Choosing N-representability conditions beyond P, Q and G: 8 electrons in 7 orbitals of selenium dioxide with its Se–O3 bond stretched to 1.80 Å

Selenium dioxide (O₂Se, SMILES O=[Se]=O, with its heavy atoms numbered from the left), with its Se–O3 bond stretched from 1.57 to 1.80 Å. Bond lengths in Å: O1–Se 1.57. We keep 8 electrons in 7 localized RHF/def2-SVP orbitals, and freeze the other 42. Filled in the mean field: 1 = σ(O1–Se), 2 = sp(Se), 3 = π(O1–Se), 4 = σ(Se–O3). Empty: 5 = π*(O1–Se–O3), 6 = σ*(Se–O3), 7 = σ*(O1–Se).

H = Σ h_pq E_pq + ½ Σ (pq|rs)(E_pq E_rs − δ_qr E_ps), where E_pq = a_p†a_q + b_p†b_q, and a and b annihilate up and down electrons. Our bounds are for this finite model, defined by these rounded integrals, with h_pq = h_qp, (pq|rs) = (qp|rs) = (rs|pq) and all others zero. Repulsion integrals under 12 were replaced by their mean field. All energies are in millihartree.
h11 = −4332, h22 = −3281, h33 = −3365, h44 = −3287, h55 = −2911, h66 = −2625, h77 = −2941, h12 = −223, h14 = −58, h16 = 26, h17 = −188, h24 = −195, h26 = −101, h27 = 196, h35 = −139, h46 = −235, h47 = 29, h67 = 96
(11|11) = 805, (11|22) = 349, (11|33) = 587, (11|44) = 309, (11|55) = 410, (11|66) = 341, (11|77) = 564, (22|22) = 554, (22|33) = 303, (22|44) = 342, (22|55) = 363, (22|66) = 346, (22|77) = 377, (33|33) = 567, (33|44) = 268, (33|55) = 392, (33|66) = 298, (33|77) = 456, (44|44) = 659, (44|55) = 369, (44|66) = 536, (44|77) = 328, (55|55) = 386, (55|66) = 364, (55|77) = 378, (66|66) = 484, (66|77) = 341, (77|77) = 468
(12|12) = 12, (13|13) = 65, (15|15) = 13, (16|16) = 13, (17|17) = 132, (23|23) = 18, (24|24) = 20, (25|25) = 54, (26|26) = 37, (27|27) = 48, (35|35) = 113, (37|37) = 25, (46|46) = 150, (56|56) = 19, (57|57) = 21, (67|67) = 22
(11|12) = 25, (11|16) = −30, (11|17) = 140, (11|27) = −75, (11|35) = 110, (11|46) = 63, (11|47) = −19, (11|67) = −47, (22|17) = −57, (22|26) = −22, (22|27) = 19, (22|35) = −62, (22|46) = 72, (22|47) = 16, (22|67) = 22, (33|12) = 14, (33|16) = −24, (33|17) = 111, (33|27) = −54, (33|35) = 132, (33|46) = 45, (33|47) = −12, (33|67) = −32, (44|16) = 25, (44|17) = −41, (44|24) = 38, (44|26) = 62, (44|27) = 16, (44|35) = −52, (44|46) = −101, (55|17) = 19, (55|26) = 16, (55|27) = −17, (55|35) = 14, (66|16) = 16, (66|17) = −21, (66|24) = 18, (66|26) = 36, (66|35) = −31, (66|46) = −82, (77|16) = −16, (77|17) = 69, (77|27) = −32, (77|35) = 52, (77|46) = 47, (77|67) = −19
(12|17) = −12, (12|27) = −21, (13|15) = 13, (13|25) = −18, (13|57) = 29, (15|37) = 17, (16|17) = −25, (16|35) = −19, (17|27) = −14, (17|35) = 94, (17|67) = −18, (23|25) = −30, (24|26) = 25, (25|37) = 12, (25|56) = 12, (26|27) = 16, (27|35) = −15, (35|67) = −16, (47|67) = 12

How cheaply can we bound the energy E of the lowest singlet to within 0.5? The variational 2-RDM (two-electron reduced density matrix) lower bound, or bootstrap, is a semidefinite program. Its unknowns are the one- and two-body moments (expectation values), and it minimizes ⟨H⟩ under conditions that the true state meets. The moments that it finds, the minimizer, need not be those of any state. They can be taken real, and averaged over spin rotations and the changes of orbitals' signs that leave H unchanged. We start with the sum rules ⟨N⟩ = 8, ⟨E_pq N⟩ = 8⟨E_pq⟩ and ⟨S²⟩ = 0, and with ⟨O†O⟩ ≥ 0 for every O that removes two electrons (the P condition), adds two (Q) or moves one (G). At each step we try further conditions, going on to larger ones, up to a limit, if none gains much. We shortlist them by their results, and from that list keep the cheapest that meets the target, or else the cheapest that gains at least nine tenths as much as the best.

For orbital 1, say, α1 = a1†a1, β1 = b1†b1, α1′ = 1 − α1, n1 = E11, m1 = 2 − n1, S1 is its spin, and s1 and d1 project on single and double occupation. A configuration lists the number of electrons in each orbital. The upper bound comes from a trial state, here the lowest singlet eigenvector, at −17614.75. Its main configurations, with their weights rounded down, are 2222000 92.8%, 2202200 2.5%, 2220020 1.2%, 1212101 1.0%, 2212100 0.93%, 0222002 0.29%. Numbers are computed in floating point unless they are called proved. Proved bounds are rounded outwards. Unproved energies and gains can be off by 1 in their last digit, as we round them so that they add up. Working uses the printed numbers, an expectation value given without working uses the unrounded moments, and a 0 may be a small number rounded.

Step 1. P, Q and G give −17622.52, which leaves a gap of 7.77. We show a few of the moments, rounded, in units of 10⁻⁵. We mostly pick ones that differ a lot from the trial state's, or that a test below depends on.
moment | meaning | trial state | minimizer
m2n6 | holes in sp(Se) times electrons in σ*(Se–O3) | 370 | 1671
m3m4 | holes in π(O1–Se) times holes in σ(Se–O3) | 274 | 6147
m3n6 | holes in π(O1–Se) times electrons in σ*(Se–O3) | 350 | 5831
m4n5 | holes in σ(Se–O3) times electrons in π*(O1–Se–O3) | 306 | 5686
m4n6 | holes in σ(Se–O3) times electrons in σ*(Se–O3) | 5276 | 6346
E53² | a pair from π(O1–Se) to π*(O1–Se–O3) | −31240 | −34410
E71² | a pair from σ(O1–Se) to σ*(O1–Se) | −10946 | −13552
Against the trial state, the minimizer changes the terms of H that move no electrons by +10.2. Among the others, it saves most on moving a pair from π(O1–Se) to π*(O1–Se–O3) (−3.6), then a pair from σ(O1–Se) to σ*(O1–Se) (−3.4), then a pair from σ(Se–O3) to σ*(Se–O3) (−2.7).
With K = n5 + n6 + n7 electrons excited, ⟨K(K − 1)⟩/⟨K⟩ would be 1 for double excitations alone. It is 1.01 in the trial state and 2.24 in the minimizer, whose excitations come in larger bunches.

To find the numbered tests, we scan thousands of simple inequalities at the minimizer, and pick a few that it breaks, favouring short ones with a large estimated gain.

Erdahl's T2 condition is ⟨O†O + OO†⟩ ≥ 0 for any sum O of products of a creator followed by two annihilators. The three-body terms cancel.
(1) This tests the amplitude for moving a pair from π(O1–Se) to π*(O1–Se–O3) with the T2 operators u = b4†a3b3 and v = b4†a5b5, writing (u,v) for ⟨u†v + vu†⟩.
(u,u) = ⟨α3β3β4′ + α3′β3′β4⟩ = ⟨β4′ + α3′β3′ − α3′β4′ − β3′β4′⟩ = 1637 + 3288 − 1561 − 1512 = 1852
(v,v) = ⟨β4′α5β5 + β4α5′β5′⟩ = ⟨1 − β4′ − α5 − β5 + β4′α5 + β4′β5 + α5β5⟩ = 100000 − 1637 − 4905 − 4905 + 1383 + 1460 + 3693 = 95089
(u,v) = ⟨a5†b5†b3a3⟩ = −17205
For O = 5u + v, (O,O) = 25(1852) + 95089 + 10(−17205) = −30661, which is impossible. The trial state gives 34886.

(2) X = α2′ + α4′ − α6 takes integer values, so X(X − 1) ≥ 0.
⟨½X(X − 1)⟩ = ⟨α6 + α2′α4′ − α2′α6 − α4′α6⟩ = 1715 + 250 − 423 − 1602 = −60, which is impossible. The trial state gives 44.

T1 is like T2, but for products of three annihilators. T2′ extends T2 by letting each of its two squares add its own single annihilators, on any of the same orbitals, to O. Braces limit O to some orbitals. Three sets in braces give the orbitals for each of O's three factors. Doublet or quartet limits O to that spin. We can ask that a few orbitals have a positive reduced density matrix, with only the electron numbers and spins that the other orbitals can complete. Its higher moments are new unknowns, shared with any other condition on those orbitals. Occupation probabilities are only the diagonal of a density matrix: each pattern of up and down electrons on the orbitals gets a nonnegative probability.
A condition's cost is its number of Lagrange multipliers: one for an equation or inequality, and r(r + 1)/2 for each spin block with r rows, which makes 3724 for P, Q and G. Its least eigenvalue is that of its matrix at the current minimizer, in the moments' units, with a row for each distinct product of operators. Its gain is the rise in the bound when we add it and solve again. A density matrix has a row for each allowed state. Higher moments are chosen to make the least eigenvalue as large as possible, even where kept conditions share them.
To search for good orbitals for a type of condition, we estimate the gains of many choices, solve with up to three of the most promising, and list the best. Other candidates may just take the orbitals of a numbered test. In all we solve with 28 conditions, and list 12.
condition | cost | least eigenvalue | gain
T2 on {4}†{3,5}{3,5} | 11 | −1239 | 0.26
occupation probabilities of {3,4,6} | 36 | −5.4 | 0.04
density matrix of {2,4,6} | 105 | −12 | 0.35
T1 on {2,4,5,6} | 220 | −347 | 0.48
T2 on {3,4,6} | 423 | −1016 | 0.43
T2 on {3,4,5} | 423 | −1266 | 0.29
T2′ on {4,5,6} | 606 | −811 | 0.68
T2 on {3,4,6,7}†{6}{1,2,3,4,6} | 802 | −361 | 0.56
T2′ on {2,3,6,7}†{4}{2,4,6,7} | 819 | −314 | 0.65
T1 on {2,4,5,6,7} | 875 | −368 | 1.02
T2′ on {6,7}†{2,4,6}{1,2,4,7} | 1446 | −563 | 0.80
quartet T2 on {1,2,3,5}†{1,4,5,6,7}{3,4,5,6,7} | 1830 | −1049 | 1.49
We keep quartet T2 on {1,2,3,5}†{1,4,5,6,7}{3,4,5,6,7}, and the gap falls to 6.28.

Step 2.
moment | meaning | trial state | minimizer
d6 | σ*(Se–O3) doubly occupied | 1386 | 1635
m4n5 | holes in σ(Se–O3) times electrons in π*(O1–Se–O3) | 306 | 3490
n6n7 | electrons in σ*(Se–O3) times electrons in σ*(O1–Se) | 120 | 3251
S5·S6 | spin correlation of π*(O1–Se–O3) and σ*(Se–O3) | −1 | 154
E71² | a pair from σ(O1–Se) to σ*(O1–Se) | −10946 | −12794
⟨K(K − 1)⟩/⟨K⟩ is 1.89, against 1.01 in the trial state.

(3) The spin of π*(O1–Se–O3) can couple to σ*(Se–O3) only while that holds one electron, and S5·S6 is −¾ in a singlet and ¼ in a triplet. So S5·S6 ≤ ¼ s6.
⟨¼ s6 − S5·S6⟩ = ¼(118) − 154 = −124.5, which is impossible. The trial state gives 38. Mixing in 124.5/162.5 ≈ 77% of the trial state would repair it, so alone it can close at most that much of the gap.

(4) This tests the amplitude for moving an electron from σ*(Se–O3) to σ*(O1–Se) with the T2′ operators u = a7†a4a6, v = b7†a4b6 and w = β2′a4.
(u,u) = ⟨α4α6α7′ + α4′α6′α7⟩ = ⟨α6 − α4′α6 + α4′α7 − α6α7⟩ = 1694 − 1558 + 593 − 838 = −109, which is already impossible
(v,v) = ⟨α4β6β7′ + α4′β6′β7⟩ = ⟨β6 − α4′β6 + α4′β7 − β6β7⟩ = 1694 − 1516 + 661 − 838 = 1
(w,w) = ⟨β2′α4 + β2′α4′⟩ = ⟨β2′⟩ = 904
(u,v) = ⟨a6†b7†b6a7⟩ = −50
(u,w) = ⟨−a7†a6β2′⟩ = −223
(v,w) = ⟨−b7†b6β2′⟩ = −159
For O = 3u + v + w, (O,O) = 9(−109) + 1 + 904 + 6(−50) + 6(−223) + 2(−159) = −2032, which is impossible. The trial state gives 1651. So alone it can close at most 2032/3683 ≈ 55% of the gap.

The Brillouin conditions are ⟨[H, E_pq]⟩ = 0, which holds in any eigenstate.
We solve with 12 conditions, and list 8.
condition | cost | least eigenvalue | gain
(4) alone | 1 | – | 0.12
(3) alone | 1 | – | 0.03
Brillouin conditions | 21 | – | 0.01
T1 on {2,4,5,6,7} | 875 | −304 | 0.63
density matrix of {2,4,6,7} | 902 | −21 | 1.74
T2 on {2,4,6,7}†{2,6}{4,6,7} | 1200 | −355 | 0.63
quartet T2 on {2,6,7}†{2,3,5,6}{1,3,4,5,6,7} | 1485 | −266 | 0.80
T1 on {6,7}{1,2,4,7}{3,4,5,7} | 1506 | −265 | 0.77
We keep the density matrix of {2,4,6,7}, and the gap falls to 4.54.

Step 3. The unit is now 10⁻⁴.
moment | meaning | trial state | minimizer
m3n6 | holes in π(O1–Se) times electrons in σ*(Se–O3) | 35 | 315
m4n5 | holes in σ(Se–O3) times electrons in π*(O1–Se–O3) | 31 | 364
n5n6 | electrons in π*(O1–Se–O3) times electrons in σ*(Se–O3) | 36 | 367
E53² | a pair from π(O1–Se) to π*(O1–Se–O3) | −3124 | −3296
E71² | a pair from σ(O1–Se) to σ*(O1–Se) | −1095 | −1276
⟨K(K − 1)⟩/⟨K⟩ is 1.60, against 1.01 in the trial state.

We solve with 17 conditions, and list 8.
condition | cost | least eigenvalue | gain
T2 on {3,4,6} | 423 | −20 | 0.04
T2 on {1,2,3,4,6}†{6}{3,4,5} | 585 | −22 | 0.05
T1 on {1,2,3}{3,5,7}{1,2,3,7} | 616 | −17 | 0.31
quartet T2 on {2,6,7}†{2,3,5,6}{1,3,4,5,6,7} | 1485 | −15 | 0.24
T2 on {2,3,4,6} | 2380 | −27 | 0.21
T1 on {1,2,3,5,6,7} | 2695 | −23 | 0.87
quartet T2 on {1,2,3,5,6,7}†{1,3,4,5,7}{2,3,4,5,7} | 4095 | −17 | 0.94
T1 on {1,5,7}{1,2,3,4,6,7}{2,3,4,5,6,7} | 4774 | −32 | 1.13
We keep T1 on {1,5,7}{1,2,3,4,6,7}{2,3,4,5,6,7}, and the gap falls to 3.41.

Step 4.
moment | meaning | trial state | minimizer
m3n6 | holes in π(O1–Se) times electrons in σ*(Se–O3) | 35 | 309
m4n5 | holes in σ(Se–O3) times electrons in π*(O1–Se–O3) | 31 | 316
n5n6 | electrons in π*(O1–Se–O3) times electrons in σ*(Se–O3) | 36 | 324
E53² | a pair from π(O1–Se) to π*(O1–Se–O3) | −3124 | −3265
E71² | a pair from σ(O1–Se) to σ*(O1–Se) | −1095 | −1211
Against the trial state, the minimizer changes the terms of H that move no electrons by +6.1. Among the others, it saves most on moving a pair from π(O1–Se) to π*(O1–Se–O3) (−1.6), then a pair from σ(O1–Se) to σ*(O1–Se) (−1.5), then a pair from σ(Se–O3) to σ*(Se–O3) (−1.4).
⟨K(K − 1)⟩/⟨K⟩ is 1.47, against 1.01 in the trial state.

We solve with 13 conditions, and list 7.
condition | cost | least eigenvalue | gain
occupation probabilities of {4,5,6} | 36 | 0.25 | 0.00
T2′ on {2,3,4,5}†{4,6}{4,5,6} | 981 | −14 | 0.35
quartet T2 on {1,2,3,4,5,7} | 4095 | −11 | 0.29
all of T1 | 6958 | −10 | 0.33
quartet T2 on {1,2,3,4,5,7}†{1,3,4,5,6,7}{2,3,4,5,6,7} | 8001 | −12 | 0.70
T2′ on {2,3,4,5,6,7}†{2,3,4,6}{3,4,5,6} | 13155 | −53 | 0.49
T2 on {1,2,3,4,5,6,7}†{1,3,5,6}{1,2,3,5,6,7} | 30051 | −51 | 1.25
We keep T2 on {1,2,3,4,5,6,7}†{1,3,5,6}{1,2,3,5,6,7}, and the gap falls to 2.16.

Step 5.
moment | meaning | trial state | minimizer
m3m4 | holes in π(O1–Se) times holes in σ(Se–O3) | 27 | 135
m4n5 | holes in σ(Se–O3) times electrons in π*(O1–Se–O3) | 31 | 163
n5n6 | electrons in π*(O1–Se–O3) times electrons in σ*(Se–O3) | 36 | 152
E64 | an electron from σ(Se–O3) to σ*(Se–O3) | 139 | 122
E71² | a pair from σ(O1–Se) to σ*(O1–Se) | −1095 | −1164
⟨K(K − 1)⟩/⟨K⟩ is 1.23, against 1.01 in the trial state.

condition | cost | least eigenvalue | gain
density matrices of {2,3,4,6} and {2,4,5,6} | 1804 | −0.33 | 0.23
all of T1 | 6958 | −4.9 | 0.13
quartet T2 on {1,2,3,4,5,7}†{1,3,4,5,6,7}{2,3,4,5,6,7} | 8001 | −3.0 | 0.12
quartet T2 | 10878 | −4.0 | 0.24
T2 on {1,2,3,4,5,6,7}†{2,3,4,5}{3,4,5,6,7} | 28504 | −7.3 | 0.16
T2′ on {2,3,4,5,6}†{1,2,3,4,6}{2,3,4,5,6,7} | 32545 | −13 | 0.34
all of T2′ | 74781 | −31 | 1.95
We keep all of T2′, and the gap falls to 0.21.

These five additions cost 112338, and meet the target. Leaving out each addition in turn would lose 0.00, 0.00, 0.00, 0.00 and 1.95. So T2 on {1,2,3,4,5,6,7}†{1,3,5,6}{1,2,3,5,6,7}, the costliest that the target can spare, could now be dropped, which would save 30051 and leave a gap of 0.21. For comparison, P, Q and G would leave 3.58 with all of T1 at a cost of 6958.

For the conditions that we kept, the Lagrange multipliers write H as a constant plus terms with nonnegative expectation values (a sum-of-squares certificate, too long to print). Rounding them and the trial state, checking in exact arithmetic and rounding the result outwards proves −17614.97 ≤ E ≤ −17614.75.
Evaluating the certificate in the trial state shows where the remaining gap is, rounded so as to add up: 0.01 in G and 0.20 in all of T2′. The other conditions have under 0.01 each.